Proving Temple's hypothesis for ¹Σ⁺, ³Σ⁺ and ³Π in LiHeH₂⁵⁺ (line, R = 2.5 bohr)

Two electrons move in the continuum around fixed nuclei: Li, He, H(1) and H(2) lie on a line in that order, with spacing R, where R = 2.5. In atomic units Ĥ = h₁ + h₂ + 1/r₁₂, with h = −∇²/2 − 3/r_Li − 2/r_He − 1/r_H(1) − 1/r_H(2). Energies omit the nuclear repulsion, 1/2.5 + 2/2.5 + 6/2.5 + 2/5 + 3/5 + 3/7.5 = 5. The point group is C∞v, of whose rotations about the z axis only multiples of 45° are used to sort the states. In each of the sectors ¹Σ⁺ (totally symmetric), ³Σ⁺ and ³Π (transforming like x), the levels are E₀ ≤ E₁ ≤ …, with each multiplet counted once. How much repulsion must a bound on E₁ keep for Temple's inequality to bound E₀?

Bounds are rounded outwards (lower ones and ρ down, upper ones up). Gaps and widths come from the printed numbers, and the gaps are rounded up.

For a normalized ψ of K symmetrized correlated Gaussians, λ = ⟨Ĥ⟩ is an upper bound and r = (Ĥ − λ)ψ is the residual. If λ < ρ ≤ E₁, then (Ĥ − E₀)(Ĥ − ρ) ≥ 0, which gives Temple's E₀ ≥ λ − ‖r‖²/(ρ − λ). Even with half its kinetic energy, h is certified to stay above −12.8. So with T the electrons' kinetic energy and any s > 0, Ĥ + c ≥ (T + s)/2 for c = 25.6 + s/2. Dividing the product by Ĥ + c discounts the residual's short wavelengths, and gives the weighted bound E₀ ≥ λ − μ(ρ + c)/(ρ − λ) for a certified μ ≥ 2⟨r|(T + s)⁻¹|r⟩. Both norms are rounded up far enough to cover the rounding of λ.

The states of h below −1.02 are counted by the eigenvalues above 1 of its Birman–Schwinger kernel. Expanding that in 2024 Sturmians, with a bound on the rest, shows that eigenvalue number 30 is at most 0.985, so there are only 29: 11×σ + 6×π + 2×δ + φ. Gaussian orbitals |i⟩ approximate those, and 5×σ + 2×π more, marked °, allow for correlation. Bounds on their residuals prove h ≥ Σ eᵢ|i⟩⟨i| − 1.02(1 − P), where P projects on all 38. These are the main ones used below, with their radius about the centre of charge, their mean inverse distance from each kind of centre (which shows where they sit) and their e:

orbital | √⟨r²⟩ | ⟨1/r_Li⟩ | ⟨1/r_He⟩ | ⟨1/r_H(1)⟩ | ⟨1/r_H(2)⟩ | e
1σ | 2.54 | 3.00 | 0.40 | 0.20 | 0.13 | −5.645
2σ | 0.883 | 0.43 | 1.98 | 0.39 | 0.20 | −3.811
3σ | 2.04 | 0.67 | 0.67 | 0.46 | 0.20 | −2.444
1π | 2.50 | 0.69 | 0.48 | 0.24 | 0.15 | −2.277
4σ | 2.6 | 0.36 | 0.58 | 0.89 | 0.33 | −2.224
5σ | 3.6 | 0.78 | 0.31 | 0.19 | 0.13 | −1.998
2π | 2.4 | 0.48 | 0.56 | 0.33 | 0.19 | −1.880
6σ | 3.8 | 0.25 | 0.44 | 0.46 | 0.63 | −1.754
7σ | 3.8 | 0.29 | 0.36 | 0.48 | 0.56 | −1.581
3π | 3.3 | 0.30 | 0.38 | 0.43 | 0.27 | −1.445
4π | 3.9 | 0.36 | 0.32 | 0.22 | 0.15 | −1.301
5π | 4.3 | 0.31 | 0.33 | 0.27 | 0.22 | −1.173
6π | 4.6 | 0.28 | 0.27 | 0.27 | 0.26 | −1.067
8π° | 3.2 | 1.30 | 0.40 | 0.21 | 0.14 | −0.373

Without repulsion a configuration has its bare energy, the sum of its e. A state with an electron outside P is only known to lie above −5.645 − 1.02 = −6.665, a ceiling on every bound from these orbitals. Bazley's projection restores part of the repulsion: by Cauchy–Schwarz, 1/r₁₂ is at least the operator that is (Q r₁₂ Q)⁻¹ on a set Q of configurations and 0 elsewhere, so that replacement lowers every level. A bound is set either by an eigenvalue of the matrix inside Q or by something left outside. Q starts from the lowest two configurations. Each later step adds the lowest one outside if that holds the bound down, and otherwise the one that gains most at that step. The first few give a certificate: with their bare energies D on a diagonal and a rounded matrix M ≥ Q r₁₂ Q, completing squares in D + M⁻¹ − x leaves as many negative ones as there are eigenvalues below x. That is done with the exact M⁻¹ and shown rounded, without terms under 0.0005, and rounding M and x can leave it a little below the table's row for the same configurations. The conclusions use each table's last row, and not these short certificates. Each table also shows how far below λ the two bounds on E₀ fall with that ρ, rounded up.

¹Σ⁺ has 16·17/2 (σ⊗σ) + 8·9/2 (π⊗π) + 2·3/2 (δ⊗δ) + 1·2/2 (φ⊗φ) = 176 configurations. With K = 256 (56 s), λ = −9.5693351, ‖r‖² = 0.279, s = 5, c = 28.1 and μ = 6.02×10⁻⁷.

added to Q | its bare energy | ρ set by | ρ | ρ − λ | Temple gap | weighted gap
nothing |  | 1σ 2σ | −9.456 | 0.1133351 | 2.47 | 0.0000991
(1σ)² | −5.645 − 5.645 = −11.290 | 1σ 2σ | −9.456 | 0.1133351 | 2.47 | 0.0000991
1σ 2σ | −5.645 − 3.811 = −9.456 | Q's matrix | −9.059 | 0.5103351 | 0.547 | 0.0000225
1σ 3σ | −5.645 − 2.444 = −8.089 | Q's matrix | −9.050 | 0.5193351 | 0.538 | 0.0000221
2σ 5σ | −3.811 − 1.998 = −5.809 | Q's matrix | −9.048 | 0.5213351 | 0.536 | 0.0000220
2σ 3σ | −3.811 − 2.444 = −6.255 | Q's matrix | −9.047 | 0.5223351 | 0.535 | 0.0000220
1σ 6σ | −5.645 − 1.754 = −7.399 | Q's matrix | −9.046 | 0.5233351 | 0.534 | 0.0000220
all 176 |  | Q's matrix | −9.034 | 0.5353351 | 0.522 | 0.0000215

Dropping the repulsion already gives ρ > λ. For the first three, with x = −9.05:

rows of M | rows of M⁻¹, to four decimals | diagonal of D + M⁻¹ − x
0.733  −0.075  −0.125 | 1.3835  0.0540  0.0805 | −0.8565
−0.075  2.537  −0.413 | 0.0540  0.4075  0.0722 | 0.0015
−0.125  −0.413  2.425 | 0.0805  0.0722  0.4288 | 1.3898

The quadratic form is about 1.390(v₃ + 0.058v₁ + 0.052v₂)² − 0.861(v₁ − 0.058v₂)² + 0.0006v₂². Outside Q nothing is below 1σ 4σ at −7.869, so E₁ ≥ −9.05.

³Σ⁺ has 16·15/2 (σ⊗σ) + 8·7/2 (π⊗π) + 2·1/2 (δ⊗δ) = 149 configurations. With K = 256 (60 s), λ = −9.0351640, ‖r‖² = 0.259, s = 10, c = 30.6 and μ = 1.17×10⁻⁶.

added to Q | its bare energy | ρ set by | ρ | ρ − λ | Temple gap | weighted gap
nothing |  | 1σ 3σ | −8.089 | 0.9461640 | 0.274 | 0.0000279
1σ 2σ | −5.645 − 3.811 = −9.456 | 1σ 3σ | −8.089 | 0.9461640 | 0.274 | 0.0000279
1σ 3σ | −5.645 − 2.444 = −8.089 | 1σ 4σ | −7.869 | 1.1661640 | 0.223 | 0.0000229
1σ 4σ | −5.645 − 2.224 = −7.869 | Q's matrix | −7.736 | 1.2991640 | 0.200 | 0.0000206
1σ 6σ | −5.645 − 1.754 = −7.399 | Q's matrix | −7.734 | 1.3011640 | 0.200 | 0.0000206
1σ 7σ | −5.645 − 1.581 = −7.226 | Q's matrix | −7.733 | 1.3021640 | 0.199 | 0.0000206
3σ 5σ | −2.444 − 1.998 = −4.442 | Q's matrix | −7.733 | 1.3021640 | 0.199 | 0.0000206
all 149 |  | Q's matrix | −7.728 | 1.3071640 | 0.199 | 0.0000205

Dropping the repulsion already gives ρ > λ. For the first three, with x = −7.737:

rows of M | rows of M⁻¹, to four decimals | diagonal of D + M⁻¹ − x
2.55  −0.39  0.06 | 0.4025  0.0698  0.0140 | −1.3165
−0.39  2.49  −1.19 | 0.0698  0.4768  0.1344 | 0.1248
0.06  −1.19  4.19 | 0.0140  0.1344  0.2766 | 0.1446

The quadratic form is about −1.317(v₁ − 0.053v₂ − 0.011v₃)² + 0.145(v₃ + 0.933v₂)² + 0.0023v₂². Outside Q nothing is below 1σ 5σ at −7.643, so E₁ ≥ −7.737, against the table's −7.736.

³Π has 16·8 (σ⊗π) + 8·2 (π⊗δ) + 2·1 (δ⊗φ) = 146 configurations. With K = 256 (100 s), λ = −7.385778, ‖r‖² = 0.435, s = 10, c = 30.6 and μ = 1.23×10⁻⁵. This ψ also reaches ³Φ, which Bazley's bound puts above −6.665.

added to Q | its bare energy | ρ set by | ρ | ρ − λ | Temple gap | weighted gap
nothing |  | 1σ 2π | −7.525 | −0.139222 | no bound | no bound
1σ 1π | −5.645 − 2.277 = −7.922 | Q's matrix | −7.408 | −0.022222 | no bound | no bound
1σ 2π | −5.645 − 1.880 = −7.525 | Q's matrix | −7.110 | 0.275778 | 1.58 | 0.001048
1σ 8π° | −5.645 − 0.373 = −6.018 | Q's matrix | −7.104 | 0.281778 | 1.55 | 0.001026
1σ 6π | −5.645 − 1.067 = −6.712 | Q's matrix | −7.098 | 0.287778 | 1.52 | 0.001005
1σ 4π | −5.645 − 1.301 = −6.946 | Q's matrix | −7.094 | 0.291778 | 1.50 | 0.000991
1σ 5π | −5.645 − 1.173 = −6.818 | Q's matrix | −7.093 | 0.292778 | 1.49 | 0.000988
all 146 |  | Q's matrix | −7.082 | 0.303778 | 1.44 | 0.000953

In this order it takes two configurations to lift ρ above λ. For the first three, with x = −7.105:

rows of M | rows of M⁻¹, to four decimals | diagonal of D + M⁻¹ − x
1.943  −0.581  −0.137 | 0.5529  0.1155  0.0530 | −0.2641
−0.581  2.882  −0.218 | 0.1155  0.3741  0.0511 | −0.0459
−0.137  −0.218  1.906 | 0.0530  0.0511  0.5343 | 1.6213

The quadratic form is about 1.621(v₃ + 0.033v₁ + 0.032v₂)² − 0.266(v₁ − 0.428v₂)² + 0.0012v₂². Outside Q nothing is below 1σ 3π at −7.090, so E₁ ≥ −7.105, against the table's −7.104.

Below, E₀ is enclosed by λ and the smallest gap. Separate Ritz calculations bound E₁ from above. The width of E₀'s enclosure is given relative to the ionization energy (the ion's ground energy, from a separate trial function, less this level's upper bound: −5.638 + 9.569 = 3.931 for ¹Σ⁺, −5.638 + 9.035 = 3.397 for ³Σ⁺, −5.638 + 7.385 = 1.747 for ³Π).

sector | leading configurations of E₀ → E₁ (uncertified) | E₀ | width | E₁ | E₁ − E₀
¹Σ⁺ | (1σ)² (95%) → 1σ 2σ (97%) | [−9.5693566, −9.5693351] | 0.00055% | [−9.034, −9.019] | [0.535, 0.551]
³Σ⁺ | 1σ 2σ (over 99%) → 1σ 4σ (50%) | [−9.0351845, −9.0351640] | 0.00060% | [−7.728, −7.717] | [1.307, 1.319]
³Π | 1σ 1π (78%) → 1σ 2π (66%) | [−7.386731, −7.385778] | 0.055% | [−7.082, −7.061] | [0.303, 0.326]

The second Ritz value of ψ's Gaussians, −7.713 in ³Σ⁺, is above E₁ and would be a false ρ. The lowest triplet is ³Σ⁺, as the same methods give ³Π ≥ −7.386731, ³Δ ≥ −6.797 and at least −6.665 in every other sector.